Foreseeing from small pieces where a 2-RDM bound needs help: 8 electrons in 8 orbitals of the molecule CB=N

The molecule CH₄BN (SMILES CB=N). Its heavy atoms lie along y. Bond lengths in Å: C–B 1.54; B–N 1.24; N–H7 0.99. We keep 8 electrons in 8 localized RHF/cc-pVDZ orbitals, and freeze the other 14. Filled in the mean field: 1 = σ(N–H7), 2 = σ(C–B), 3 = πx(B–N), 4 = πz(B–N). Empty: 5 = πx*(B–N), 6 = πz*(B–N), 7 = σ*(N–H7), 8 = σ*(C–B).

H = Σ h_pq E_pq + ½ Σ (pq|rs)(E_pq E_rs − δ_qr E_ps), where E_pq = a_p†a_q + b_p†b_q, and a and b annihilate up and down electrons. Our bounds are for this finite model, defined by these rounded integrals, with h_pq = h_qp, (pq|rs) = (qp|rs) = (rs|pq) and all others zero. Repulsion integrals under 8 were replaced by their mean field. All energies are in millihartree.
h11 = −3923, h22 = −2877, h33 = −3421, h44 = −3421, h55 = −2753, h66 = −2753, h77 = −2702, h88 = −1925, h12 = 16, h17 = −542, h18 = 68, h28 = 233, h35 = 425, h46 = 425, h78 = 64
(11|11) = 785, (11|22) = 201, (11|33) = 493, (11|44) = 493, (11|55) = 374, (11|66) = 374, (11|77) = 696, (11|88) = 208, (22|22) = 661, (22|33) = 281, (22|44) = 281, (22|55) = 392, (22|66) = 392, (22|77) = 189, (22|88) = 605, (33|33) = 542, (33|44) = 494, (33|55) = 448, (33|66) = 418, (33|77) = 447, (33|88) = 289, (44|44) = 542, (44|55) = 418, (44|66) = 448, (44|77) = 447, (44|88) = 289, (55|55) = 472, (55|66) = 434, (55|77) = 343, (55|88) = 395, (66|66) = 472, (66|77) = 343, (66|88) = 395, (77|77) = 691, (77|88) = 196, (88|88) = 600
(13|13) = 38, (14|14) = 38, (15|15) = 24, (16|16) = 24, (17|17) = 166, (25|25) = 28, (26|26) = 28, (28|28) = 132, (34|34) = 24, (35|35) = 111, (36|36) = 11, (37|37) = 18, (45|45) = 11, (46|46) = 111, (47|47) = 18, (56|56) = 19, (57|57) = 14, (58|58) = 31, (67|67) = 14, (68|68) = 31
(11|17) = 68, (11|18) = −20, (11|28) = −30, (11|35) = −154, (11|46) = −154, (11|78) = −13, (22|17) = 29, (22|28) = 29, (22|35) = 71, (22|46) = 71, (22|78) = 14, (33|17) = 115, (33|18) = −12, (33|28) = −51, (33|35) = −101, (33|46) = −87, (33|78) = −10, (44|17) = 115, (44|18) = −12, (44|28) = −51, (44|35) = −87, (44|46) = −101, (44|78) = −10, (55|17) = 86, (55|28) = −70, (55|46) = −9, (66|17) = 86, (66|28) = −70, (66|35) = −9, (77|17) = 12, (77|18) = −17, (77|28) = −27, (77|35) = −135, (77|46) = −135, (77|78) = −11, (88|17) = 32, (88|28) = 33, (88|35) = 68, (88|46) = 68, (88|78) = 13
(13|15) = −29, (13|37) = 22, (13|57) = −19, (14|16) = −29, (14|47) = 22, (14|67) = −19, (15|37) = −17, (15|57) = 16, (16|47) = −17, (16|67) = 16, (17|28) = −8, (17|35) = −51, (17|46) = −51, (23|25) = 12, (23|58) = −13, (24|26) = 12, (24|68) = −13, (25|38) = −11, (25|58) = −28, (26|48) = −11, (26|68) = −28, (28|35) = −17, (28|46) = −17, (34|56) = 15, (35|46) = 89, (36|45) = 11, (37|57) = −15, (38|58) = 12, (47|67) = −15, (48|68) = 12

We want to raise a lower bound on the energy E of the lowest singlet. In a large molecule, trying every condition would be too slow. Can small pieces of it, as in the method of increments, tell us which to add? The variational 2-RDM (two-electron reduced density matrix) lower bound, or bootstrap, is a semidefinite program. Its unknowns are the one- and two-body moments (expectation values), and it minimizes ⟨H⟩ under conditions that the true state meets. The moments that it finds, the minimizer, need not be those of any state. They can be taken real, and averaged over spin rotations and the changes of orbitals' signs that leave H unchanged. We start with the sum rules ⟨N⟩ = 8, ⟨E_pq N⟩ = 8⟨E_pq⟩ and ⟨S²⟩ = 0, and with ⟨O†O⟩ ≥ 0 for every O that removes two electrons (the P condition), adds two (Q) or moves one (G). At each step we try several further conditions, and keep the cheapest that gains at least half as much as the best.

For orbital 1, say, α1 = a1†a1, β1 = b1†b1, α1′ = 1 − α1, n1 = E11, m1 = 2 − n1, S1 is its spin, and z1, s1 and d1 project on zero, single and double occupation. A configuration lists the number of electrons in each orbital. The upper bound comes from a truncated configuration-interaction (CI) trial state, here CI with a fixed number of electrons in each group of orbitals (2 in {1,7}, 2 in {2,8}, 2 in {3,5}, 2 in {4,6}), at −16058.126. Its main configurations, with their weights rounded down, are 22220000 94.4%, 22111100 1.6%, 22022000 1.0%, 22200200 1.0%, 02220020 0.60%, 20220002 0.43%. We build several such states with the help of full CI, which is affordable here, and pick one with a small error. Full CI also guides the search, by showing how much is left to gain. Numbers are computed in floating point unless they are called proved. Proved bounds are rounded outwards. Unproved energies and gains can be off by 1 in their last digit, as we round them so that they add up. Working uses the printed numbers, an expectation value given without working uses the unrounded moments, and a 0 may be a small number rounded.

We group each empty orbital with the filled one with which it has the largest exchange integral (pq|pq), which gives {1,7}, {2,8}, {3,5} and {4,6}. A piece is a few of these groups, with the other orbitals frozen at their mean-field occupations. P, Q and G are exact for two electrons or two holes, so the error starts with pairs of groups. We compare them with the lowest singlet of each such piece that has two to four empty orbitals.
piece | filled orbitals | largest integral that excites both | gap
{1,2,7,8} | σ(N–H7) and σ(C–B) | (17|28) = −8 | 0.004
{1,3,5,7} | σ(N–H7) and πx(B–N) | (17|35) = −51 | 1.190
{1,4,6,7} | σ(N–H7) and πz(B–N) | (17|46) = −51 | 1.190
{2,3,5,8} | σ(C–B) and πx(B–N) | (28|35) = −17 | 1.290
{2,4,6,8} | σ(C–B) and πz(B–N) | (28|46) = −17 | 1.290
{3,4,5,6} | πx(B–N) and πz(B–N) | (35|46) = 89 | 1.040
If these errors simply added, the whole bound's would be 6.004.

Step 1. P, Q and G give −16068.061, which leaves a gap of 9.935. We show a few of the moments, rounded, in units of 10⁻⁴. We mostly pick ones that differ a lot from the trial state's, or that a test below depends on.
moment | meaning | trial state | minimizer
z2 | σ(C–B) empty | 46 | 68
m2n5 | holes in σ(C–B) times electrons in πx*(B–N) | 10 | 162
m2n6 | holes in σ(C–B) times electrons in πz*(B–N) | 10 | 162
m2n8 | holes in σ(C–B) times electrons in σ*(C–B) | 197 | 260
S2·S3 | spin correlation of σ(C–B) and πx(B–N) | −4 | −15
E71² | a pair from σ(N–H7) to σ*(N–H7) | −1589 | −1799
E53E64 | electrons from πx(B–N) to πx*(B–N) and from πz(B–N) to πz*(B–N) | −2461 | −2790
Against the trial state, the minimizer changes the terms of H that move no electrons by +10.65. Among the others, it saves most on moving two electrons from πx(B–N) and πz(B–N) to πx*(B–N) and πz*(B–N) (−5.70), then a pair from σ(N–H7) to σ*(N–H7) (−3.47).
With K = n5 + n6 + n7 + n8 electrons excited, ⟨K(K − 1)⟩/⟨K⟩ would be 1 for double excitations alone. It is 1.08 in the trial state and 1.96 in the minimizer, whose excitations come in larger bunches.

To find the numbered tests, we scan thousands of simple inequalities at the minimizer, and pick a few that it breaks, favouring short ones with a large estimated gain.

(1) W = 3 S2·S3 + 2 S2·S4 vanishes unless σ(C–B) has an unpaired electron. If only orbital 3 has one too, W ≥ −9/4, and if only 4 has, W ≥ −3/2. If both have, W is 5/4 in the quartet and −5/4 ± ½√7 in the doublets. So, rounding down, W ≥ −(21/8) s2.
⟨(21/8) s2 + 3 S2·S3 + 2 S2·S4⟩ = (21/8)(5) + 3(−15) + 2(−15) ≈ −62, which is impossible. The trial state gives 10.4.

(2) An odd number of electrons in σ(C–B), πz*(B–N) and σ*(C–B) leaves a net spin. With Y = m2 − n6 − n8 + 1 and T = S2 − S6 − S8, Y + 2Tz is odd, so its square is at least 1, and averaging over rotations gives 3Y² + 4T² ≥ 3.
⟨Y²⟩ = ⟨1 + 3 m2 − n6 − n8 + 2 z2 + 2 d6 + 2 d8 − 2 m2n6 − 2 m2n8 + 2 n6n8⟩ = 10000 + 3(142) − 494 − 131 + 2(68) + 2(141) + 2(63) − 2(162) − 2(260) + 2(84) = 9669
⟨T²⟩ = ⟨¾ s2 + ¾ s6 + ¾ s8 − 2 S2·S6 − 2 S2·S8 + 2 S6·S8⟩ = ¾(5) + ¾(211) + ¾(5) − 2(14) − 2(0) + 2(−3) ≈ 132
⟨3Y² + 4T² − 3⟩ = 3(9669) + 4(132) − 30000 = −465, which is impossible. The trial state gives 40.

Erdahl's T1 condition is ⟨O†O + OO†⟩ ≥ 0 for any sum O of products of three annihilators. The three-body terms cancel. T2 is like T1, but for products of a creator followed by two annihilators. Braces limit O to some orbitals. Doublet or quartet limits O to that spin. We can ask that a few orbitals have a positive reduced density matrix, with only the electron numbers and spins that the other orbitals can complete. Its higher moments are new unknowns, shared with any other condition on those orbitals.
A condition's cost is its number of Lagrange multipliers: one for an equation or inequality, and r(r + 1)/2 for each spin block with r rows, which makes 6304 for P, Q and G. Its gain is the rise in the bound when we add it and solve again. Its gain in its piece is defined in the same way, for the piece made of its own orbitals, with the conditions kept so far that lie there.
condition | cost | gain in its piece | gain
T1 on {2,3,5,8} | 220 | 1.285 | 0.660
T1 on {2,4,6,8} | 220 | 1.285 | 0.660
quartet T2 on {3,4,5,6} | 300 | 0.193 | 0.186
density matrix of {1,2,7,8} | 945 | 0.004 | 1.182
density matrix of {1,3,5,7} | 945 | 1.190 | 1.628
density matrix of {1,4,6,7} | 945 | 1.190 | 1.628
We keep the density matrix of {1,3,5,7}, and the gap falls to 8.307.

Step 2.
moment | meaning | trial state | minimizer
z2 | σ(C–B) empty | 46 | 68
m2m4 | holes in σ(C–B) times holes in πz(B–N) | 10 | 154
m2n6 | holes in σ(C–B) times electrons in πz*(B–N) | 10 | 165
S2·S6 | spin correlation of σ(C–B) and πz*(B–N) | 0 | 14
E53E64 | electrons from πx(B–N) to πx*(B–N) and from πz(B–N) to πz*(B–N) | −2461 | −2670
⟨K(K − 1)⟩/⟨K⟩ is 1.82, against 1.08 in the trial state.

The negative eigenvalues of the whole T1 matrix, over spin orbitals, add up to −1658 in those units, with most weight on products of the orbitals 268 (11%), 147 (8%), 258 (7%) and 346 (5%). Those of T2 add up to −7926, led by 4†28 (3%), 6†17 (2%), 3†28 (2%) and 4†26 (2%).

(3) The spin of σ(C–B) can't pair fully with πx(B–N), πz(B–N) and σ*(N–H7) at once. They have spin j ≤ 3/2, and its product with a spin ½ is at least −(j + 1)/2. So S2·(S3 + S4 + S7) ≥ −(5/4) s2.
⟨(5/4) s2 + S2·S3 + S2·S4 + S2·S7⟩ = (5/4)(4) + (−9) + (−16) + (−3) = −23, which is impossible. The trial state gives 6.4.

(4) The spin of πz*(B–N) can couple to σ(C–B) only while that holds one electron, and S2·S6 is −¾ in a singlet and ¼ in a triplet. So S2·S6 ≤ ¼ s2.
⟨¼ s2 − S2·S6⟩ = ¼(4) − 14 = −13, which is impossible. The trial state gives 3.2.

T2′ extends T2 by letting each of its two squares add its own single annihilators, on any of the same orbitals, to O.
condition | cost | gain in its piece | gain
T1 on {1,4,6,7} | 220 | 1.111 | 0.833
density matrix of {1,4,6,7} | 945 | 1.190 | 1.243
density matrix of {2,3,5,8} | 945 | 1.290 | 1.220
T1 on {2,3,4,5,6,8} | 2695 | 2.593 | 2.218
T2′ on {1,2,7,8} | 2928 | 0.004 | 0.230
T2′ on {1,3,5,7} | 2928 | 0.000 | 0.000
T2′ on {2,4,6,8} | 2928 | 1.290 | 1.068
T2′ on {3,4,5,6} | 2928 | 0.852 | 0.186
We keep the density matrix of {1,4,6,7}, and the gap falls to 7.064.

Step 3.
moment | meaning | trial state | minimizer
z2 | σ(C–B) empty | 46 | 67
m1m2 | holes in σ(N–H7) times holes in σ(C–B) | 2 | 120
m2n5 | holes in σ(C–B) times electrons in πx*(B–N) | 10 | 125
E32E85 | electrons from σ(C–B) to πx(B–N) and from πx*(B–N) to σ*(C–B) | 95 | 194
E53E64 | electrons from πx(B–N) to πx*(B–N) and from πz(B–N) to πz*(B–N) | −2461 | −2601
⟨K(K − 1)⟩/⟨K⟩ is 1.62, against 1.08 in the trial state.

(5) This tests the amplitude for moving two electrons from σ(C–B) and πx*(B–N) to πx(B–N) and σ*(C–B) with the T2 operators u = b2†a2a8, v = b3†a2a5 and w = b4†a2a6, writing (u,v) for ⟨u†v + vu†⟩.
(u,u) = ⟨α2β2′α8 + α2′β2α8′⟩ = ⟨½ m2 − z2 + ⅔ S2·S8⟩ = ½(136) − 67 + ⅔(0) = 1
(v,v) = ⟨α2β3′α5 + α2′β3α5′⟩ = ⟨½ m2 − ¼ m2m3 − ¼ m2n5 + ¼ m3n5 + ⅓ S2·S3 + ⅓ S2·S5 + ⅓ S3·S5⟩ = ½(136) − ¼(111) − ¼(125) + ¼(737) + ⅓(−9) + ⅓(7) + ⅓(−135) ≈ 148
(w,w) = ⟨α2β4′α6 + α2′β4α6′⟩ = ⟨½ m2 − ¼ m2m4 − ¼ m2n6 + ¼ m4n6 + ⅓ S2·S4 + ⅓ S2·S6 + ⅓ S4·S6⟩ = ½(136) − ¼(111) − ¼(125) + ¼(737) + ⅓(−9) + ⅓(7) + ⅓(−135) ≈ 148
(u,v) = ⟨−a8†b3†b2a5⟩ = ⟨−⅓ E32E85 − ⅙ E82E35⟩ = −⅓(194) − ⅙(−106) = −47
(u,w) = ⟨−a8†b4†b2a6⟩ = ⟨−⅓ E42E86 − ⅙ E82E46⟩ = −⅓(194) − ⅙(−106) = −47
(v,w) = ⟨−a6†b3†b4a5⟩ = ⟨−⅓ E34E65 − ⅙ E64E35⟩ = −⅓(−430) − ⅙(620) = 40
For O = 6u + v + w, (O,O) = 36(1) + 148 + 148 + 12(−47) + 12(−47) + 2(40) = −716, which is impossible. The trial state gives 71.

From here on, if no candidate gains much, we also try T2′ on one or two pieces of three groups, which we pick by an estimate on the whole molecule.
condition | cost | gain in its piece | gain
T1 on {1,2,7,8} | 220 | 0.003 | 0.188
T1 on {3,4,5,6} | 220 | 0.193 | 0.114
quartet T2 on {1,3,5,7} | 300 | 0.000 | 0.000
quartet T2 on {1,4,6,7} | 300 | 0.000 | 0.000
quartet T2 on {2,3,5,8} | 300 | 1.285 | 0.802
T1 on {1,2,4,6,7,8} | 2695 | 1.558 | 1.047
T1 on {2,3,4,5,6,8} | 2695 | 2.593 | 1.982
T2′ on {2,4,6,8} | 2928 | 1.290 | 0.989
We keep T1 on {2,3,4,5,6,8}, and the gap falls to 5.082.

Step 4.
moment | meaning | trial state | minimizer
z2 | σ(C–B) empty | 46 | 59
m2n7 | holes in σ(C–B) times electrons in σ*(N–H7) | 2 | 133
n7n8 | electrons in σ*(N–H7) times electrons in σ*(C–B) | 2 | 129
S2·S4 | spin correlation of σ(C–B) and πz(B–N) | −4 | −8
E53E64 | electrons from πx(B–N) to πx*(B–N) and from πz(B–N) to πz*(B–N) | −2461 | −2566
Against the trial state, the minimizer changes the terms of H that move no electrons by +7.56. Among the others, it saves most on moving two electrons from πx(B–N) and πz(B–N) to πx*(B–N) and πz*(B–N) (−1.68), then a pair from πx(B–N) to πx*(B–N) (−1.23), then a pair from πz(B–N) to πz*(B–N) (−1.23).
⟨K(K − 1)⟩/⟨K⟩ is 1.48, against 1.08 in the trial state.

The negative eigenvalues of T1 add up to −445, led by 258 (10%), 268 (10%), 137 (7%) and 147 (7%). Those of T2 add up to −2561, led by 8†28 (3%), 7†17 (3%), 2†28 (3%) and 7†18 (2%).

(6) W = 3 S2·S4 + 2 S2·S3 vanishes unless σ(C–B) has an unpaired electron. If only orbital 4 has one too, W ≥ −9/4, and if only 3 has, W ≥ −3/2. If both have, W is 5/4 in the quartet and −5/4 ± ½√7 in the doublets. So, rounding down, W ≥ −(21/8) s2.
⟨(21/8) s2 + 3 S2·S4 + 2 S2·S3⟩ = (21/8)(7) + 3(−8) + 2(−8) ≈ −21.6, which is impossible. The trial state gives 10.4.

condition | cost | gain in its piece | gain
T1 on {1,2,7,8} | 220 | 0.003 | 0.155
T1 on {1,4,6,7} | 220 | 0.000 | 0.000
quartet T2 on {1,3,5,7} | 300 | 0.000 | 0.000
quartet T2 on {2,4,6,8} | 300 | 1.285 | 0.124
quartet T2 on {3,4,5,6} | 300 | 0.193 | 0.000
density matrix of {2,3,5,8} | 945 | 1.290 | 0.228
T1 on {1,2,3,5,7,8} | 2695 | 1.558 | 0.375
T1 on {1,2,4,6,7,8} | 2695 | 1.558 | 0.375
quartet T2 on {1,3,4,5,6,7} | 4095 | 0.164 | 0.372
T2′ on {1,3,4,5,6,7} | 30201 | 0.989 | 0.966
T2′ on {2,3,4,5,6,8} | 30201 | 0.950 | 0.870
We keep T2′ on {1,3,4,5,6,7}, and the gap falls to 4.116.

Step 5. The unit is now 10⁻⁵.
moment | meaning | trial state | minimizer
m2n7 | holes in σ(C–B) times electrons in σ*(N–H7) | 23 | 1307
m4n7 | holes in πz(B–N) times electrons in σ*(N–H7) | 289 | 543
n7n8 | electrons in σ*(N–H7) times electrons in σ*(C–B) | 23 | 1275
E81m4 | an electron from σ(N–H7) to σ*(C–B), times holes in πz(B–N) | 0 | −1348
E53E64 | electrons from πx(B–N) to πx*(B–N) and from πz(B–N) to πz*(B–N) | −24613 | −25472
⟨K(K − 1)⟩/⟨K⟩ is 1.51, against 1.08 in the trial state.

(7) This tests the amplitude for moving an electron from σ(N–H7) to σ*(C–B) with the T1 operators u = a1a4a7, v = a3a4a5 and w = a4a7a8.
(u,u) = ⟨α1α4α7 + α1′α4′α7′⟩ = ⟨½ n7 + ¼ m1m4 − ¼ m1n7 − ¼ m4n7 + ⅓ S1·S4 + ⅓ S1·S7 + ⅓ S4·S7⟩ = 40
(v,v) = ⟨α3α4α5 + α3′α4′α5′⟩ = ⟨½ n5 + ¼ m3m4 − ¼ m3n5 − ¼ m4n5 + ⅓ S3·S4 + ⅓ S3·S5 + ⅓ S4·S5⟩ = 83
(w,w) = ⟨α4α7α8 + α4′α7′α8′⟩ = ⟨½ m4 − ¼ m4n7 − ¼ m4n8 + ¼ n7n8 + ⅓ S4·S7 + ⅓ S4·S8 + ⅓ S7·S8⟩ = 2306
(u,v) = ⟨a1†a7†a5a3⟩ = ⟨⅙ E13E75 − ⅙ E73E15⟩ = 36
(u,w) = ⟨−a8†a1α4′ + a8†a1α7⟩ = ⟨−⅙ E81m4 + ⅙ E81n7 − ⅙ E84E41 − ⅙ E71E87⟩ = 356
(v,w) = ⟨−a7†a8†a5a3⟩ = ⟨−⅙ E73E85 + ⅙ E83E75⟩ = −26
For O = 9u − 3v − w, (O,O) = 81(40) + 9(83) + 2306 − 54(36) − 18(356) + 6(−26) = −2215, which is impossible. The trial state gives 4736.

condition | cost | gain in its piece | gain
quartet T2 on {1,2,7,8} | 300 | 0.003 | 0.025
quartet T2 on {2,4,6,8} | 300 | 1.285 | 0.051
density matrix of {2,3,5,8} | 945 | 1.290 | 0.196
T2′ on {1,4,6,7} | 2928 | 0.000 | 0.000
T2′ on {3,4,5,6} | 2928 | 0.852 | 0.000
quartet T2 on {1,3,4,5,6,7} | 4095 | 0.000 | 0.000
quartet T2 on {2,3,4,5,6,8} | 4095 | 0.130 | 0.357
T2′ on {1,2,3,5,7,8} | 30201 | 1.719 | 0.632
T2′ on {1,2,4,6,7,8} | 30201 | 1.719 | 0.632
T2′ on {2,3,4,5,6,8} | 30201 | 0.950 | 0.657
The last addition has cut the gain of quartet T2 on {1,3,4,5,6,7} from 0.372 to 0.000. We keep quartet T2 on {2,3,4,5,6,8}, and the gap falls to 3.759.

Step 6. The unit is now 10⁻⁴.
moment | meaning | trial state | minimizer
m1m2 | holes in σ(N–H7) times holes in σ(C–B) | 2 | 125
m1n8 | holes in σ(N–H7) times electrons in σ*(C–B) | 2 | 125
m3n7 | holes in πx(B–N) times electrons in σ*(N–H7) | 29 | 54
E81m3 | an electron from σ(N–H7) to σ*(C–B), times holes in πx(B–N) | 0 | −135
E53E64 | electrons from πx(B–N) to πx*(B–N) and from πz(B–N) to πz*(B–N) | −2461 | −2532
⟨K(K − 1)⟩/⟨K⟩ is 1.48, against 1.08 in the trial state.

The negative eigenvalues of T1 add up to −433, led by 258 (9%), 268 (9%), 137 (6%) and 147 (6%). Those of T2 add up to −2317, led by 8†28 (3%), 7†17 (2%), 7†18 (2%) and 2†28 (2%).

(8) This tests the amplitude for moving an electron from σ(N–H7) to σ*(C–B) with the T1 operators u = a1a3a7, v = a3a4a6 and w = a3a7a8.
(u,u) = ⟨α1α3α7 + α1′α3′α7′⟩ = ⟨½ n7 + ¼ m1m3 − ¼ m1n7 − ¼ m3n7 + ⅓ S1·S3 + ⅓ S1·S7 + ⅓ S3·S7⟩ = 4
(v,v) = ⟨α3α4α6 + α3′α4′α6′⟩ = ⟨½ n6 + ¼ m3m4 − ¼ m3n6 − ¼ m4n6 + ⅓ S3·S4 + ⅓ S3·S6 + ⅓ S4·S6⟩ = 7
(w,w) = ⟨α3α7α8 + α3′α7′α8′⟩ = ⟨½ m3 − ¼ m3n7 − ¼ m3n8 + ¼ n7n8 + ⅓ S3·S7 + ⅓ S3·S8 + ⅓ S7·S8⟩ = 229
(u,v) = ⟨−a1†a7†a6a4⟩ = ⟨−⅙ E14E76 + ⅙ E74E16⟩ = −3
(u,w) = ⟨−a8†a1α3′ + a8†a1α7⟩ = ⟨−⅙ E81m3 + ⅙ E81n7 − ⅙ E83E31 − ⅙ E71E87⟩ = 35
(v,w) = ⟨a7†a8†a6a4⟩ = ⟨⅙ E74E86 − ⅙ E84E76⟩ = 2
For O = 8u + 3v − w, (O,O) = 64(4) + 9(7) + 229 + 48(−3) − 16(35) − 6(2) = −168, which is impossible. The trial state gives 425.

condition | cost | gain in its piece | gain
T1 on {1,3,5,7} | 220 | 0.000 | 0.000
T1 on {3,4,5,6} | 220 | 0.193 | 0.000
quartet T2 on {1,2,7,8} | 300 | 0.003 | 0.023
quartet T2 on {1,4,6,7} | 300 | 0.000 | 0.000
quartet T2 on {2,3,5,8} | 300 | 1.285 | 0.000
density matrix of {2,4,6,8} | 945 | 1.290 | 0.033
T1 on {1,2,4,6,7,8} | 2695 | 1.558 | 0.156
quartet T2 on {1,3,4,5,6,7} | 4095 | 0.000 | 0.000
T2′ on {1,2,3,5,7,8} | 30201 | 1.719 | 0.416
T2′ on {2,3,4,5,6,8} | 30201 | 0.820 | 0.300
We keep T2′ on {1,2,3,5,7,8}, and the gap falls to 3.343.

At three of the six steps, a condition with the largest gain in its piece also gained most in the whole. These six additions cost 69082. Leaving out each addition in turn would lose 0.000, 0.000, 0.206, 0.681, 0.141 and 0.416. So the density matrix of {1,3,5,7}, for one, could now be dropped. For comparison, P, Q and G would leave 4.323 with all of T1 at a cost of 15792, or 2.008 with all of T2′ at a cost of 164856.

For the conditions that we kept, the Lagrange multipliers write H as a constant plus terms with nonnegative expectation values (a sum-of-squares certificate, too long to print). Rounding them and the trial state, checking in exact arithmetic and rounding the result outwards proves −16061.469 ≤ E ≤ −16058.126.
Evaluating the certificate in the trial state shows where the remaining gap is, rounded so as to add up: 0.122 in P, 0.356 in Q, 0.635 in G, 0.631 in T1 on {2,3,4,5,6,8}, 1.173 in T2′ on {1,3,4,5,6,7}, 0.111 in quartet T2 on {2,3,4,5,6,8} and 0.315 in T2′ on {1,2,3,5,7,8}. The other conditions have under 0.001 each. Full CI gives −16059.815, so 1.689 of the gap is the trial state's own error.